Foreseeing from small pieces where a 2-RDM bound needs help: 10 electrons in 8 orbitals of selenoformaldehyde

Selenoformaldehyde (CH₂Se, SMILES C=[Se]). It lies in the yz plane. Bond lengths in Å: C–Se 1.74; C–H3, C–H4 1.08. We keep 10 electrons in 8 localized RHF/def2-SVP orbitals, and freeze the other 32. Filled in the mean field: 1 = σ(C–H3), 2 = σ(C–H4), 3 = s(Se), 4 = πx(C–Se), 5 = py(Se). Empty: 6 = πx*(C–Se), 7 = σ*(C–H3), 8 = σ*(C–H4).

H = Σ h_pq E_pq + ½ Σ (pq|rs)(E_pq E_rs − δ_qr E_ps), where E_pq = a_p†a_q + b_p†b_q, and a and b annihilate up and down electrons. Our bounds are for this finite model, defined by these rounded integrals, with h_pq = h_qp, (pq|rs) = (qp|rs) = (rs|pq) and all others zero. Repulsion integrals under 12 were replaced by their mean field. All energies are in millihartree.
h11 = −3738, h22 = −3738, h33 = −3407, h44 = −3308, h55 = −3073, h66 = −3309, h77 = −2836, h88 = −2836, h12 = −139, h13 = 8, h15 = 30, h17 = −391, h18 = −60, h23 = 8, h25 = −30, h27 = −60, h28 = −391, h46 = −237, h57 = 32, h58 = −32, h78 = 52
(11|11) = 712, (11|22) = 407, (11|33) = 201, (11|44) = 325, (11|55) = 228, (11|66) = 398, (11|77) = 641, (11|88) = 411, (22|22) = 712, (22|33) = 201, (22|44) = 325, (22|55) = 228, (22|66) = 398, (22|77) = 411, (22|88) = 641, (33|33) = 511, (33|44) = 335, (33|55) = 421, (33|66) = 317, (33|77) = 202, (33|88) = 202, (44|44) = 378, (44|55) = 329, (44|66) = 381, (44|77) = 319, (44|88) = 319, (55|55) = 423, (55|66) = 307, (55|77) = 228, (55|88) = 228, (66|66) = 430, (66|77) = 390, (66|88) = 390, (77|77) = 634, (77|88) = 413, (88|88) = 634
(12|12) = 15, (14|14) = 14, (16|16) = 28, (17|17) = 152, (18|18) = 20, (24|24) = 14, (26|26) = 28, (27|27) = 20, (28|28) = 152, (34|34) = 42, (35|35) = 85, (36|36) = 42, (45|45) = 15, (46|46) = 115, (67|67) = 20, (68|68) = 20, (78|78) = 21
(11|12) = 15, (11|15) = 13, (11|27) = 30, (11|28) = 96, (11|46) = 129, (11|57) = −29, (11|58) = 17, (22|12) = 15, (22|17) = 96, (22|18) = 30, (22|25) = −13, (22|46) = 129, (22|57) = −17, (22|58) = 29, (33|17) = 23, (33|28) = 23, (33|46) = −94, (33|57) = 22, (33|58) = −22, (33|78) = −13, (44|17) = 57, (44|28) = 57, (44|46) = 13, (44|78) = −14, (55|17) = 26, (55|28) = 26, (55|46) = −59, (55|57) = 17, (55|58) = −17, (55|78) = −15, (66|17) = 87, (66|28) = 87, (66|46) = 66, (77|27) = 22, (77|28) = 99, (77|46) = 122, (77|57) = −30, (77|58) = 16, (88|17) = 99, (88|18) = 22, (88|46) = 122, (88|57) = −16, (88|58) = 30
(12|18) = 14, (12|27) = 14, (12|78) = 13, (14|16) = 19, (14|67) = 14, (16|26) = 14, (16|47) = 13, (16|67) = 21, (17|28) = 40, (17|46) = 40, (18|27) = 12, (18|78) = 17, (24|26) = 19, (24|68) = 14, (26|48) = 13, (26|68) = 21, (27|78) = 17, (28|46) = 40, (34|36) = −41, (45|56) = −12, (46|57) = −15, (46|58) = 15, (47|67) = 12, (48|68) = 12

We want to raise a lower bound on the energy E of the lowest singlet. In a large molecule, trying every condition would be too slow. Can small pieces of it, as in the method of increments, tell us which to add? The variational 2-RDM (two-electron reduced density matrix) lower bound, or bootstrap, is a semidefinite program. Its unknowns are the one- and two-body moments (expectation values), and it minimizes ⟨H⟩ under conditions that the true state meets. The moments that it finds, the minimizer, need not be those of any state. They can be taken real, and averaged over spin rotations and the changes of orbitals' signs that leave H unchanged. We start with the sum rules ⟨N⟩ = 10, ⟨E_pq N⟩ = 10⟨E_pq⟩ and ⟨S²⟩ = 0, and with ⟨O†O⟩ ≥ 0 for every O that removes two electrons (the P condition), adds two (Q) or moves one (G). At each step we try several further conditions, and keep the cheapest that gains at least three quarters as much as the best.

For orbital 1, say, α1 = a1†a1, β1 = b1†b1, α1′ = 1 − α1, n1 = E11, m1 = 2 − n1, S1 is its spin, and z1, s1 and d1 project on zero, single and double occupation. A configuration lists the number of electrons in each orbital. The upper bound comes from a truncated configuration-interaction (CI) trial state, here multireference CISD (up to two electrons moved from 22222000 or 22202200), at −20227.015. Its main configurations, with their weights rounded down, are 22222000 92.3%, 22202200 5.2%, 02222020 0.66%, 20222002 0.66%, 22212100 0.24%, 12212110 0.22%. We build several such states with the help of full CI, which is affordable here, and pick one with a small error. Full CI also guides the search, by showing how much is left to gain. Numbers are computed in floating point unless they are called proved. Proved bounds are rounded outwards. Unproved energies and gains can be off by 1 in their last digit, as we round them so that they add up. Working uses the printed numbers, an expectation value given without working uses the unrounded moments, and a 0 may be a small number rounded.

We group each empty orbital with the filled one with which it has the largest exchange integral (pq|pq), which gives {1,7}, {2,8}, {3}, {4,6} and {5}. A piece is a few of these groups, with the other orbitals frozen at their mean-field occupations. P, Q and G are exact for two electrons or two holes, so the error starts with pairs of groups. We compare them with the lowest singlet of each such piece that has two to four empty orbitals.
piece | filled orbitals | largest integral that excites both | gap
{1,2,7,8} | σ(C–H3) and σ(C–H4) | (17|28) = 40 | 0.958
{1,4,6,7} | σ(C–H3) and πx(C–Se) | (17|46) = 40 | 2.283
{2,4,6,8} | σ(C–H4) and πx(C–Se) | (28|46) = 40 | 2.283
If these errors simply added, the whole bound's would be 5.524.

Step 1. P, Q and G give −20234.542, which leaves a gap of 7.527. We show a few of the moments, rounded, in units of 10⁻⁴. We mostly pick ones that differ a lot from the trial state's, or that a test below depends on.
moment | meaning | trial state | minimizer
d8 | σ*(C–H4) doubly occupied | 72 | 101
m2n8 | holes in σ(C–H4) times electrons in σ*(C–H4) | 317 | 421
m4n8 | holes in πx(C–Se) times electrons in σ*(C–H4) | 48 | 144
n6n7 | electrons in πx*(C–Se) times electrons in σ*(C–H3) | 47 | 183
n6n8 | electrons in πx*(C–Se) times electrons in σ*(C–H4) | 47 | 183
E71² | a pair from σ(C–H3) to σ*(C–H3) | −1660 | −1898
E42E86 | electrons from σ(C–H4) to πx(C–Se) and from πx*(C–Se) to σ*(C–H4) | −303 | −425
Against the trial state, the minimizer changes the terms of H that move no electrons by +9.85. Among the others, it saves most on moving a pair from σ(C–H3) to σ*(C–H3) (−3.63), then a pair from σ(C–H4) to σ*(C–H4) (−3.63).
With K = n6 + n7 + n8 electrons excited, ⟨K(K − 1)⟩/⟨K⟩ would be 1 for double excitations alone. It is 1.04 in the trial state and 1.42 in the minimizer, whose excitations come in larger bunches.

To find the numbered tests, we scan thousands of simple inequalities at the minimizer, and pick a few that it breaks, favouring short ones with a large estimated gain.

Erdahl's T1 condition is ⟨O†O + OO†⟩ ≥ 0 for any sum O of products of three annihilators. The three-body terms cancel.
(1) This tests the amplitude for moving two electrons from σ(C–H4) and πx*(C–Se) to πx(C–Se) and σ*(C–H4) with the T1 operators u = a2b4a8, v = b2a4a8 and w = a2b2a6, writing (u,v) for ⟨u†v + vu†⟩.
(u,u) = ⟨α2β4α8 + α2′β4′α8′⟩ = ⟨α8 + α2′β4′ − α2′α8 − β4′α8⟩ = 112 + 37 − 108 − 37 = 4
(v,v) = ⟨β2α4α8 + β2′α4′α8′⟩ = ⟨α8 + β2′α4′ − β2′α8 − α4′α8⟩ = 112 + 37 − 103 − 35 = 11
(w,w) = ⟨α2β2α6 + α2′β2′α6′⟩ = ⟨α6 + α2′β2′ − α2′α6 − β2′α6⟩ = 641 + 101 − 44 − 46 = 652
(u,v) = ⟨−a2†b4†b2a4⟩ = −7
(u,w) = ⟨a8†b4†b2a6⟩ = −104
(v,w) = ⟨−a4†a8†a6a2⟩ = 108
For O = 4u − 3v + w, (O,O) = 16(4) + 9(11) + 652 − 24(−7) + 8(−104) − 6(108) = −497, which is impossible. The trial state gives 224.

T2 is like T1, but for products of a creator followed by two annihilators.
(2) This tests the amplitude for moving two electrons from σ(C–H4) and πx*(C–Se) to πx(C–Se) and σ*(C–H4) with the T2 operators u = b8†a2a8, v = b1†a1a2 and w = b6†a4a8.
(u,u) = ⟨α2α8β8′ + α2′α8′β8⟩ = ⟨α8 − α2′α8 + α2′β8 − α8β8⟩ = 112 − 108 + 103 − 101 = 6
(v,v) = ⟨α1β1′α2 + α1′β1α2′⟩ = ⟨β1′ − α1′β1′ + α1′α2′ − β1′α2′⟩ = 112 − 101 + 18 − 22 = 7
(w,w) = ⟨α4β6′α8 + α4′β6α8′⟩ = ⟨α8 + α4′β6 − α4′α8 − β6α8⟩ = 112 + 577 − 35 − 52 = 602
(u,v) = ⟨a1†b8†b1a8⟩ = −6
(u,w) = ⟨−a4†b8†b6a2⟩ = 104
(v,w) = 0
For O = 7u + 2v − w, (O,O) = 49(6) + 4(7) + 602 + 28(−6) − 14(104) − 4(0) = −700, which is impossible. The trial state gives 310.

Braces limit O to some orbitals. Doublet or quartet limits O to that spin. We can ask that a few orbitals have a positive reduced density matrix, with only the electron numbers and spins that the other orbitals can complete. Its higher moments are new unknowns, shared with any other condition on those orbitals.
A condition's cost is its number of Lagrange multipliers: one for an equation or inequality, and r(r + 1)/2 for each spin block with r rows, which makes 6304 for P, Q and G. Its gain is the rise in the bound when we add it and solve again. Its gain in its piece is defined in the same way, for the piece made of its own orbitals, with the conditions kept so far that lie there.
condition | cost | gain in its piece | gain
T1 on {1,2,7,8} | 220 | 0.926 | 0.816
T1 on {1,4,6,7} | 220 | 2.244 | 0.763
T1 on {2,4,6,8} | 220 | 2.244 | 0.763
quartet T2 on {1,2,7,8} | 300 | 0.926 | 0.609
density matrix of {1,4,6,7} | 902 | 2.283 | 1.358
density matrix of {2,4,6,8} | 902 | 2.283 | 1.358
We keep the density matrix of {1,4,6,7}, and the gap falls to 6.169.

Step 2.
moment | meaning | trial state | minimizer
d8 | σ*(C–H4) doubly occupied | 72 | 100
z2 | σ(C–H4) empty | 73 | 100
m2n6 | holes in σ(C–H4) times electrons in πx*(C–Se) | 55 | 169
n6n8 | electrons in πx*(C–Se) times electrons in σ*(C–H4) | 47 | 166
E82² | a pair from σ(C–H4) to σ*(C–H4) | −1660 | −1889
⟨K(K − 1)⟩/⟨K⟩ is 1.33, against 1.04 in the trial state.

The negative eigenvalues of the whole T1 matrix, over spin orbitals, add up to −1031 in those units, with most weight on products of the orbitals 268 (10%), 248 (10%), 128 (9%) and 167 (6%). Those of T2 add up to −5290, led by 6†28 (5%), 4†28 (4%), 2†26 (3%) and 2†24 (3%).

(3) This tests the amplitude for moving two electrons from σ(C–H4) and πx*(C–Se) to πx(C–Se) and σ*(C–H4) with the T2 operators u = b2†a2a8, v = b1†a4a6 and w = b4†a2a6.
(u,u) = ⟨α2β2′α8 + α2′β2α8′⟩ = ⟨α2′ − α2′β2′ − α2′α8 + β2′α8⟩ = 113 − 100 − 108 + 102 = 7
(v,v) = ⟨β1′α4α6 + β1α4′α6′⟩ = ⟨α4′ − β1′α4′ + β1′α6 − α4′α6⟩ = 594 − 25 + 27 − 588 = 8
(w,w) = ⟨α2β4′α6 + α2′β4α6′⟩ = ⟨α2′ − α2′β4′ − α2′α6 + β4′α6⟩ = 113 − 34 − 41 + 562 = 600
(u,v) = 0
(u,w) = ⟨−a8†b4†b2a6⟩ = 103
(v,w) = ⟨−a4†b4†b1a2⟩ = −78
For O = 5u − 3v − w, (O,O) = 25(7) + 9(8) + 600 − 30(0) − 10(103) + 6(−78) = −651, which is impossible. The trial state gives 181.

(4) W = S6·S8 − 3 S1·S8 vanishes unless σ*(C–H4) has an unpaired electron. If only orbital 6 has one too, W ≥ −¾, and if only 1 has, W ≥ −¾. If both have, W is −½ in the quartet and ½ ± ½√13 in the doublets. So, rounding down, W ≥ −(11/8) s8.
⟨(11/8) s8 + S6·S8 − 3 S1·S8⟩ = (11/8)(26) + (−16) − 3(16) = −28.25, which is impossible. The trial state gives 28.7.

T2′ extends T2 by letting each of its two squares add its own single annihilators, on any of the same orbitals, to O.
condition | cost | gain in its piece | gain
T1 on {1,4,6,7} | 220 | 0.000 | 0.000
quartet T2 on {1,2,7,8} | 300 | 0.926 | 0.401
T1 on {2,4,5,6,8} | 875 | 2.228 | 0.984
density matrix of {1,2,7,8} | 902 | 0.958 | 2.347
density matrix of {2,4,6,8} | 902 | 2.283 | 1.154
quartet T2 on {2,4,5,6,8} | 1275 | 2.246 | 1.312
T2′ on {2,4,6,8} | 2928 | 2.283 | 0.898
The last addition has cut the gain of T1 on {1,4,6,7} from 0.763 to 0.000. We keep the density matrix of {1,2,7,8}, and the gap falls to 3.822.

Step 3.
moment | meaning | trial state | minimizer
z2 | σ(C–H4) empty | 73 | 94
m2n6 | holes in σ(C–H4) times electrons in πx*(C–Se) | 55 | 158
n6n8 | electrons in πx*(C–Se) times electrons in σ*(C–H4) | 47 | 168
E82² | a pair from σ(C–H4) to σ*(C–H4) | −1660 | −1824
E42E86 | electrons from σ(C–H4) to πx(C–Se) and from πx*(C–Se) to σ*(C–H4) | −303 | −423
⟨K(K − 1)⟩/⟨K⟩ is 1.26, against 1.04 in the trial state.

(5) This tests the amplitude for moving two electrons from σ(C–H4) and πx*(C–Se) to πx(C–Se) and σ*(C–H4) with the T2 operators u = b2†a2a8, v = b1†a4a6 and w = b4†a2a6.
(u,u) = ⟨α2β2′α8 + α2′β2α8′⟩ = ⟨α2′ − α2′β2′ − α2′α8 + β2′α8⟩ = 108 − 94 − 103 + 96 = 7
(v,v) = ⟨β1′α4α6 + β1α4′α6′⟩ = ⟨α4′ − β1′α4′ + β1′α6 − α4′α6⟩ = 591 − 20 + 22 − 587 = 6
(w,w) = ⟨α2β4′α6 + α2′β4α6′⟩ = ⟨α2′ − α2′β4′ − α2′α6 + β4′α6⟩ = 108 − 37 − 36 + 561 = 596
(u,v) = 0
(u,w) = ⟨−a8†b4†b2a6⟩ = 100
(v,w) = ⟨−a4†b4†b1a2⟩ = −39
For O = 7u − 3v − w, (O,O) = 49(7) + 9(6) + 596 − 42(0) − 14(100) + 6(−39) = −641, which is impossible. The trial state gives 212.

From here on, if no candidate gains much, we also try T2′ on one or two pieces of three groups, which we pick by an estimate on the whole molecule.
condition | cost | gain in its piece | gain
T1 on {1,4,6,7} | 220 | 0.000 | 0.000
T1 on {2,4,6,8} | 220 | 2.244 | 0.647
T1 on {1,3,4,6,7} | 875 | 0.001 | 0.000
quartet T2 on {2,4,5,6,8} | 1275 | 2.246 | 0.955
quartet T2 on {1,2,4,6,7,8} | 4095 | 1.824 | 1.421
We keep quartet T2 on {1,2,4,6,7,8}, and the gap falls to 2.401.

Step 4.
moment | meaning | trial state | minimizer
m5 | holes in py(Se) | 11 | 88
m5n6 | holes in py(Se) times electrons in πx*(C–Se) | 12 | 118
S5·S6 | spin correlation of py(Se) and πx*(C–Se) | −1 | −27
E71² | a pair from σ(C–H3) to σ*(C–H3) | −1660 | −1723
E64E85 | electrons from πx(C–Se) to πx*(C–Se) and from py(Se) to σ*(C–H4) | −379 | −729
Against the trial state, the minimizer changes the terms of H that move no electrons by +5.33. Among the others, it saves most on moving two electrons from πx(C–Se) and py(Se) to πx*(C–Se) and σ*(C–H4) (−1.05), then a pair from σ(C–H3) to σ*(C–H3) (−0.97), then a pair from σ(C–H4) to σ*(C–H4) (−0.90).

The negative eigenvalues of T1 add up to −226, led by 268 (11%), 578 (8%), 167 (7%) and 178 (6%). Those of T2 add up to −1735, led by 4†46 (4%), 6†28 (4%), 6†46 (3%) and 2†58 (3%).

condition | cost | gain in its piece | gain
T1 on {1,4,6,7} | 220 | 0.000 | 0.000
T1 on {1,2,3,7,8} | 875 | 0.000 | 0.000
T1 on {1,4,5,6,7} | 875 | 0.048 | 0.043
quartet T2 on {2,4,5,6,8} | 1275 | 2.246 | 0.110
T1 on {1,2,4,6,7,8} | 2695 | 0.061 | 0.069
T2′ on {1,2,7,8} | 2928 | 0.000 | 0.000
T2′ on {2,4,6,8} | 2928 | 2.283 | 0.046
T2′ on {2,4,5,6,8} | 10455 | 2.378 | 0.278
T2′ on {1,2,4,6,7,8} | 30201 | 0.277 | 0.712
We keep T2′ on {1,2,4,6,7,8}, and the gap falls to 1.689.

Step 5.
moment | meaning | trial state | minimizer
m5 | holes in py(Se) | 11 | 72
m5n6 | holes in py(Se) times electrons in πx*(C–Se) | 12 | 88
S5·S6 | spin correlation of py(Se) and πx*(C–Se) | −1 | −26
E71² | a pair from σ(C–H3) to σ*(C–H3) | −1660 | −1717
E82² | a pair from σ(C–H4) to σ*(C–H4) | −1660 | −1717

condition | cost | gain in its piece | gain
quartet T2 on {1,4,6,7} | 300 | 0.000 | 0.000
T1 on {1,2,3,7,8} | 875 | 0.000 | 0.000
T1 on {1,4,5,6,7} | 875 | 0.048 | 0.031
density matrix of {2,4,6,8} | 902 | 2.283 | 0.009
T2′ on {1,2,7,8} | 2928 | 0.000 | 0.000
T2′ on {1,2,5,7,8} | 10455 | 0.002 | 0.093
T2′ on {1,3,4,6,7} | 10455 | 0.004 | 0.001
T2′ on {2,4,5,6,8} | 10455 | 2.378 | 0.074
We keep T2′ on {1,2,5,7,8}, and the gap falls to 1.596.

At one of the five steps, a condition with the largest gain in its piece also gained most in the whole. These five additions cost 46555. Leaving out each addition in turn would lose 0.007, 0.024, 0.000, 0.587 and 0.093. So quartet T2 on {1,2,4,6,7,8} could now be dropped. For comparison, P, Q and G would leave 2.349 with all of T1 at a cost of 15792, or 0.725 with all of T2′ at a cost of 164856.

For the conditions that we kept, the Lagrange multipliers write H as a constant plus terms with nonnegative expectation values (a sum-of-squares certificate, too long to print). Rounding them and the trial state, checking in exact arithmetic and rounding the result outwards proves −20228.612 ≤ E ≤ −20227.015.
Evaluating the certificate in the trial state shows where the remaining gap is, rounded so as to add up: 0.063 in P, 0.164 in Q, 0.574 in G, 0.038 in the density matrix of {1,4,6,7}, 0.030 in the density matrix of {1,2,7,8}, 0.002 in quartet T2 on {1,2,4,6,7,8}, 0.634 in T2′ on {1,2,4,6,7,8} and 0.091 in T2′ on {1,2,5,7,8}. Full CI gives −20227.640, so 0.625 of the gap is the trial state's own error.